Certifying the spin gap of a C₁₂H₁₀ non-Kekulé diradical with one square and one pentagon in the Hubbard model

The molecule is C₁₂H₁₀, with the SMILES [CH2]C(=C)C1=C2C(=C)C=CC2=C1[CH2]. Its 12 carbons, numbered in that order, have one π orbital each, and the 13 bonds are 1–2–3, 4–5–6–7, 8–9–10–11–12, 2–4, 4–11, 5–10 and 6–8. The Hamiltonian is H = −t Σ hᵢⱼ + U Σ nᵢ↑nᵢ↓, where hᵢⱼ = Σσ (c†ᵢσ cⱼσ + h.c.) hops along a bond. Here t = 1 and U = 3, so energies are in units of t.

For 12 π electrons in this finite lattice model, E(S) is the lowest energy with total spin S. Which spin lies lowest, and by how much?

Bounds are rounded outwards (lower ones down, upper ones up). Gaps and ratios come from the rounded numbers.

The Hückel levels are −2.5619, −1.7755, −1.4204, −0.9368, −0.5527, 0 (twice), 0.3864, 0.9685, 1.5888, 1.8266 and 2.4770, so 12 free electrons leave an open shell, with two in the two orbitals at 0. That level is spanned by |1⟩ − |3⟩ and |1⟩ − |4⟩ + |7⟩ − |8⟩ + |10⟩. The odd ring on atoms 5, 6, 8, 9 and 10 puts the graph outside Lieb's theorem. The table has the first four of the seven possible spins.

S | multiplets | free electrons | E(S) ≤ (Lanczos vector)
0 | 226,512 | −14.49 | −7.987
1 | 382,239 | −14.49 | −8.079
2 | 196,625 | −13.56 | −7.611
3 | 44,044 | −11.65 | −6.570

The trial states suggest Δ = E(0) − E(1) ≈ 0.092, but a positive lower bound on Δ needs a lower bound on E(0) above −8.079. We minimize ⟨H⟩ over moments for which ⟨A†B⟩ is a positive semidefinite matrix, and verify the dual solution in interval arithmetic. The sector enters as ⟨A†Z⟩ = 0 for Z = Σnᵢ − 12 and the total Sᶻ − S and S⁺, which annihilate a multiplet's top state. Moments are averaged over the symmetry (1↔3). Rung 0 draws A and B from 1, cᵢσ, nᵢ, nᵢ↑nᵢ↓, cᵢ↑cᵢ↓ and the spins Sᵢ, and each later rung adds a family, all together with adjoints, spin-rotated images and i ↔ j.

rung | added | moments | seconds | E(0) ≥ | E(1) ≥ | Δ ≥ | Δ ≤
0 | – | 413 and 758 | 0.8 | −14.465 | −14.464 | −6.386 | 6.477
1 | nᵢ↓cᵢ↑ on the 12 atoms | 580 and 1092 | 1.4 | −9.218 | −8.999 | −1.139 | 1.012
2 | Sᶻᵢcⱼ↑ + S⁻ᵢcⱼ↓ on the 13 bonds | 1265 and 2517 | 9.4 | −8.554 | −8.462 | −0.475 | 0.475
3 | c†ᵢσ cⱼσ′ and cᵢσ cⱼσ′ on the 13 bonds | 1984 and 4436 | 45 | −8.503 | −8.435 | −0.424 | 0.448

No rung proves Δ > 0: the last leaves 0.516 between the bounds on E(0), which is 5.6 times the expected gap. The differences of each rung's two lower bounds, −0.219, −0.092 and −0.068 from rung 1 on, are only estimates, and rungs 1, 2 and 3 have the sign opposite to the trial states'.

Fixing Sᶻ = 0 alone could never prove this order, since the triplet has such a component too. At rung 1 the bound with no condition on the spin is −9.218, against −9.218 for S = 0.

Some uncertified moments at rung 3, beside the symmetry-averaged trial states', are:

moment | S = 0, optimum | S = 0, trial | S = 1, optimum | S = 1, trial
⟨Sᶻ₁⟩ | 0.000 | 0.000 | 0.294 | 0.335
⟨Sᶻ₂⟩ | 0.000 | 0.000 | −0.078 | −0.113
⟨Sᶻ₄⟩ | 0.000 | 0.000 | 0.120 | 0.170
⟨Sᶻ₅⟩ | 0.000 | 0.000 | 0.007 | −0.075
⟨Sᶻ₆⟩ | 0.000 | 0.000 | −0.018 | −0.032
⟨Sᶻ₇⟩ | 0.000 | 0.000 | 0.134 | 0.086
⟨Sᶻ₈⟩ | 0.000 | 0.000 | 0.122 | 0.178
⟨Sᶻ₉⟩ | 0.000 | 0.000 | −0.030 | −0.093
⟨h₁₂⟩ | 1.048 | 1.115 | 1.051 | 1.071
⟨h₂₄⟩ | 0.871 | 0.631 | 0.861 | 0.789
⟨h₄₅⟩ | 0.995 | 1.201 | 0.957 | 1.028
⟨h₄,₁₁⟩ | 0.716 | 0.680 | 0.729 | 0.669
⟨h₅₆⟩ | 0.811 | 0.723 | 0.829 | 0.681
⟨h₅,₁₀⟩ | 0.818 | 0.625 | 0.821 | 0.865
⟨h₆₇⟩ | 1.205 | 1.220 | 1.183 | 1.343
⟨h₆₈⟩ | 0.897 | 0.921 | 0.893 | 0.790
electrons per orbital at −0.9368 | 1.796 | 1.781 | 1.779 | 1.777
electrons per orbital at −0.5527 | 1.680 | 1.687 | 1.632 | 1.714
electrons per orbital at 0.0000 | 0.981 | 0.998 | 0.984 | 1.001
electrons per orbital at 0.3864 | 0.387 | 0.352 | 0.437 | 0.325

For other values of U the first rungs give these lower bounds on Δ.

U | E(1) ≤ | E(0) ≤ | difference | rung 1 | rung 2
1 | −11.912 | −11.842 | 0.070 | −0.366 | −0.152
2 | −9.778 | −9.687 | 0.091 | −0.789 | −0.331
4 | −6.767 | −6.682 | 0.085 | −1.363 | −0.556
8 | −3.914 | −3.858 | 0.056 | −1.453 | −0.514
16 | −2.055 | −2.025 | 0.030 | −1.003 | −0.300